Moment hierarchy for a compass-type model on the square lattice with third-neighbour bonds, K = (1, 0.6)

Spins 1/2 with Pauli matrices σ = (X, Y, Z) sit on the infinite square lattice with third-neighbour bonds. Its 2D cell has two sites (A1, A2), and A2(1,0) is A2 shifted by (1,0) cells. Each cell's eight bonds form two symmetry classes:
class 1, K₁ = 1: x-bonds A1–A2, A1–A2(1,0), A1–A2(0,1), A1–A2(1,1) (first neighbours, making a connected net)
class 2, K₂ = 0.6: y-bonds A1–A1(1,1), A1–A1(1,−1); z-bonds A2–A2(1,1), A2–A2(1,−1) (third neighbours, making separate nets)
H = Σ K σᵞᵢσᵞⱼ counts each bond once. Here γ is the bond's own axis. Bound the ground-state energy per site, e.

Bounds and proved ranges are rounded outwards (lower ends down, upper ends up), and a tiny safety margin can shift even round values. Gaps and percentages come from the printed numbers.

Let k₁, k₂ be the means of ⟨σᵞσᵞ⟩ over each class. Then e = 2k₁ + 1.2 k₂. A symmetry that permutes the bonds' axes permutes X, Y and Z with them, by a rotation that includes time reversal if the permutation is odd. Squares give a first bound. Products are symmetrized, so that anticommuting strings cancel, and a string outside H is bounded by ±1.
Call A1 site 0 and A2, A2(1,0), A2(0,1), A2(1,1), A1(1,1), A1(1,−1), A1(−1,1), A1(−1,−1) sites 1 to 8, with T₁ = X₀X₁+X₀X₂+X₀X₃+X₀X₄ and T₂ = Y₀Y₅+Y₀Y₆+Y₀Y₇+Y₀Y₈. For V = 4.7 + T₁ + 0.6 T₂,
  0 ≤ V² = 22.09 + 9.4 T₁ + 5.64 T₂ + T₁² + 1.2 T₁T₂ + 0.36 T₂².
On average T₁ = 4k₁, T₂ = 4k₂, T₁² ≤ 16, T₁T₂ = 0 and T₂² ≤ 16, so 37.6 k₁ + 22.56 k₂ ≥ −43.85.
Multiplying by 5/94 gives e ≥ −2.3325.

Any state bounds e from above. These repeat a unit along the given cell vectors, perhaps with commuting or disjoint gates on top, so that interval arithmetic can evaluate them on the infinite lattice.
optimized unit | repeated by | e ≤
two unentangled spins | (1,0) (0,1) | −2 + 10⁻⁶
two spins with 8 commuting gates exp(−iθSᶻSᶻ), one a bond, in local axes | (1,0) (0,1) | −2.0446
one 16-site cluster | (2,−2) (1,3) | −2.0227
one 16-site cluster joined by four 4-site gates | (2,−2) (1,3) | −2.0283

The matrix ⟨P†Q⟩ over any list of operators is positive semidefinite in every state. A ground state averaged over symmetries keeps its energy, so entries can be equated under translations and 16 point operations, and many vanish or coincide by spin symmetries and time reversal. Optimizing over the remaining entries, or moments, is a semidefinite program, whose dual certificate is verified in interval arithmetic. The list is centred on A1, with 1 included, and reach is the sum of an operator's sites' distances from the centre, in bonds. For example, with A1, A2, A1(1,1), A2(1,0) as sites 0 to 3, the matrix's real part includes
P \ Q | X₀ | X₁ | X₃ | iZ₀Y₂
X₀ | 1 | k₁ | k₁ | k₂
X₁ | k₁ | 1 | ⟨X₁X₃⟩ | 0
X₃ | k₁ | ⟨X₁X₃⟩ | 1 | 0
iZ₀Y₂ | k₂ | 0 | 0 | 1

rung | operators added (how many) | moments | e ≥ | relative gap to −2.0446 | uncertified k₁, k₂ | seconds
1 | X, Y, Z to reach 1 (27); H's own bond strings to reach 1 (8) | 13 | −2.3324 | 14% | −0.86, −0.51 | <0.1
2 | X, Y, Z to reach 2 (99); H's own bond strings to reach 4 (86) | 155 | −2.3324 | 14% | −0.86, −0.51 | 0.1
3 | other Pauli strings on bonds to reach 2 (112) | 272 | −2.0617 | 0.84% | −0.96, −0.12 | 0.3
4 | products of spins two steps apart to reach 2 (414) | 1084 | −2.0517 | 0.35% | −0.97, −0.10 | 2
5 | three-spin products to reach 2 (756) | 1084 | −2.0480 | 0.17% | −0.97, −0.09 | 3
6 | X, Y, Z to reach 3 (219); H's own bond strings to reach 6 (222); other Pauli strings on bonds to reach 3 (464); products of spins two steps apart to reach 3 (918) | 4470 | −2.0471 | 0.12% | −0.97, −0.08 | 52
Three-spin products live on connected triples.

Starting from rung 5's −2.0480, each group of operators is either dropped or extended by one shell, and the extensions' gains were used to choose rung 6:
operators | e ≥ if dropped | next reach (how many) | moments | e ≥ if extended
X, Y, Z | −2.0480 | 3 (219) | 1924 | −2.0476
H's own bond strings | −2.0486 | 5 (178) | 1642 | −2.0477
other Pauli strings on bonds | −2.0482 | 3 (464) | 2011 | −2.0477
products of spins two steps apart | −2.0510 | 3 (918) | 2001 | −2.0476
three-spin products | −2.0517 | not run | – | –
Dropping three-spin products costs most, 0.0037 or 109% of that rung's gap. Adding other Pauli strings on bonds gained 0.2707 at first, but only 0.0002 of that is lost by dropping them now.

Rung 6 raises the −2.3325 worked out above to −2.0471, with a separate certificate that isn't printed. So −2.0471 ≤ e ≤ −2.0446, which is 0.0446 to 0.0471 below the unentangled state's −2. Diagonalizing 16 sites with periods (3,−2) (1,2) gives an uncertified −2.0491, which the lower bound rules out for the infinite lattice. Minimizing and maximizing a mean under rung 5 and e ≤ −2.0446 bounds it too.
symmetry-averaged mean | rung 6, uncertified | best trial state | proved range
k₁ | −0.974 | −0.978 | −0.986 to −0.953
k₂ | −0.083 | −0.074 | −0.114 to −0.061

At other values of K₂, rung 5 and a state with commuting gates, its repeating unit and angles chosen afresh for each row, give these bounds, beside the rung's uncertified means:
K₂ | e ≥ | e ≤ | relative gap | k₁ | k₂
0 | −2.0001 | −1.9999 | 0.010% | −1.00 | 0.00
0.2 | −2.0051 | −2.0049 | 0.010% | −1.00 | −0.03
0.4 | −2.0205 | −2.0199 | 0.030% | −0.99 | −0.05
0.8 | −2.0928 | −2.0788 | 0.67% | −0.93 | −0.15
1 | −2.2053 | −2.1221 | 3.9% | −0.51 | −0.59
1.4 | −2.9059 | −2.8891 | 0.58% | −0.13 | −0.95